Local-energy lower bounds in the Pᵉ sector of charges −3, −1, +3 with masses 4, 1, 1

Particles 1, 2 and 3 have charges −3, −1, +3 and masses 4, 1, 1, and move in continuous space. With ħ = 1,
H = p₁²/8 + p₂²/2 + p₃²/2 − 9/r₁ − 3/r₂ + 3/r₁₂,
where r₁ and r₂ are measured from particle 3 and p₃ = −p₁ − p₂.
The Pᵉ sector has L = 1 and even parity. It has no s orbitals, so its continuum starts at E∞ = −8.1, the 2p energy of the pair (1, 3), whose reduced mass is 0.8. Bound the bottom E₁ of its spectrum from below without knowing any higher level, with gaps relative to |E∞|.

Bounds are rounded outwards (lower ones down, upper ones up). Gaps come from the printed numbers, as does the final percentage, which is rounded up.

Barta's inequality. Every function of the sector with L_z = 1 is A times a function of r₁, r₂, r₁₂, with wⱼ = xⱼ + iyⱼ and A = w₁z₂ − z₁w₂. Take φ = N exp(−S) with N = A, which needn't be normalizable. Writing ψ = φf gives ⟨H⟩ = ∫ |φ|² Σᵢ|∇ᵢf|²/(2mᵢ) + ⟨Hφ/φ⟩, so E₁ is at least the infimum of the local energy Hφ/φ = V + Σᵢ(ΔᵢS − |∇ᵢS|² + 2∇ᵢS·∇ᵢN/N)/(2mᵢ), as the kinetic energy annihilates N. The poles of the potential V cancel if S's slope in each distance is exactly that pair's reduced mass times its attraction, divided by 1 plus the order of N's zero where that pair meets, here 0.8 × 9/2, 0.5 × 3/2 and −0.8 × 3/2. That gives S₀ = 3.6r₁ + 0.75r₂ − 1.2r₁₂ and, with θᵢ the angle at particle i,
Hφ/φ = −9.5625 + 1.08 cos θ₁ + 0.9 cos θ₂ − 2.7 cos θ₃.
This is least on a straight line, since a stationary triangle would need all three cosines' coefficients to share a strict sign. With particle 1, 2 or 3 in the middle it is −12.4425, −12.0825 or −4.8825, so E₁ ≥ −12.4425. Dropping the repulsion and p₃² gives −41.625, which is worse. From above, 111 Hylleraas terms reach only −8.0998888, so the bound is E₁ ≤ E∞ ≤ −8.1000000.

Cubic corrections. Take S = S₀ + P/(ℓ² + r₁² + r₂²) with ℓ = 1, where the cubic P leaves those slopes unchanged wherever two particles meet. Hφ/φ is concave in P, so the best P solves a convex problem. Its terms were dropped one at a time, always the one least missed on a sample of triangles. The table admits them in the reverse order, and gives the best bound so far:
term added | E₁ ≥ | gap/|E∞|
r₂(r₁² − r₁₂²) | −12.4425 | 0.54
[r₁r₂(r₁ + r₂ − r₁₂) + r₁₂(r₁² + r₂²)/2] | −12.4425 | 0.54
r₂² | −12.23 | 0.51
r₁³ | −11.21 | 0.38
r₂³ | −10.63 | 0.31
r₁(r₂² − r₁₂²) | −10.26 | 0.27
r₁₂³ | −8.945 | 0.10
r₁² | −8.594 | 0.061
r₁₂² | −8.441 | 0.042
r₁₂(r₁² − r₂²) | −8.433 | 0.041
With all the terms, ℓ = 0.5 gives −8.609, ℓ = 3 gives −8.881 and ℓ = 6 gives −9.97.

Certificates. Clearing denominators turns Hφ/φ − E into a polynomial of degree 11, and its Bernstein coefficients are checked to be nonnegative on boxes of size and shape that cover all triangles, however large. With P's coefficients rounded, which can cost a little,
P = 0.55r₂² − 0.8r₁³ − 0.33r₂³ − 0.76r₂(r₁² − r₁₂²) + 0.51[r₁r₂(r₁ + r₂ − r₁₂) + r₁₂(r₁² + r₂²)/2] proves E₁ ≥ −10.65;
P = 0.41r₂² − 1.82r₁³ − 1.15r₂³ − 1.1r₁₂³ − 1.38r₁(r₂² − r₁₂²) − 1.89r₂(r₁² − r₁₂²) + 2.33[r₁r₂(r₁ + r₂ − r₁₂) + r₁₂(r₁² + r₂²)/2] proves E₁ ≥ −8.962;
P = 2.19r₁² + 0.986r₂² + 0.268r₁₂² − 2.03r₁³ − 0.597r₂³ − 0.563r₁₂³ − r₁(r₂² − r₁₂²) − 1.24r₂(r₁² − r₁₂²) + 1.31[r₁r₂(r₁ + r₂ − r₁₂) + r₁₂(r₁² + r₂²)/2] proves E₁ ≥ −8.451. On a few triangles, the local energy of S₀ compares as follows with that for the last P, whose three parts use the unrounded slopes:
r₁, r₂, r₁₂ | Hφ/φ for S₀ | S's three slopes | V | terms linear in S | quadratic term | Hφ/φ
0.3, 0.6, 0.3 | −12.44 | 4.05, 1.06, −0.721 | −25.0000 | 34.6774 | −15.9825 | −6.3051
0.3, 0.6, 0.6 | −9.18 | 4.08, 1.22, −0.493 | −30.00 | 39.77 | −12.65 | −2.88
0.3, 1.5, 1.8 | −4.88 | 3.81, 0.724, 0.0610 | −30.33 | 33.28 | −6.95 | −4.00
0.6, 0.3, 0.3 | −12.08 | 3.76, 0.977, −0.751 | −15.000 | 21.599 | −13.844 | −7.245
0.9, 1.2, 1.5 | −8.19 | 3.08, 0.740, 0.101 | −10.500 | 9.445 | −6.604 | −7.659
1.2, 1.5, 0.3 | −12.44 | 2.92, 0.674, −0.794 | 0.50 | 1.26 | −8.20 | −6.44
1.5, 0.6, 1.2 | −10.60 | 2.06, 1.03, −0.0567 | −8.50 | 9.80 | −5.07 | −3.77
1.8, 2.4, 3 | −8.19 | 2.33, 0.521, 0.330 | −5.25 | 3.36 | −4.00 | −5.89

What holds the cubic bound down at ℓ = 1. The dual optimum (uncertified) is a distribution over the triangles where Hφ/φ is least. Each row merges nearby triangles and shows the heaviest:
weight | r₁, r₂, r₁₂
67% | 0.70, 2.38, 2.58
16% | infinitely large, as 1.00 : 1.00 : ≈ 0 (flat)
9% | ≈ 0, 2.34, 2.34 (flat)
3% | 0.608, 0.608, ≈ 0 (flat)
2% | 0.50, 1.00, 0.50 (flat)
2% | 0.61, 1.50, 1.42
1% | all others

Higher degrees. Take S = S₀ + P/(ℓ² + r₁² + r₂²)ⁿ, with P of degree 2n + 1 and ℓ from a coarse scan:
n | coefficients | ℓ | E₁ ≥ | gap/|E∞| | seconds
1 | 10 | 1 | −8.433 | 0.041 | 1
2 | 40 | 0.5 | −8.1000812 | 1.0e-5 | 5
At n = 2 the search stopped at its tolerance, 1e-5 of the energy.
So −8.1000812 ≤ E₁ ≤ −8.1000000. That doesn't decide whether particle 2 binds, but any binding is under 0.0011% of |E∞|.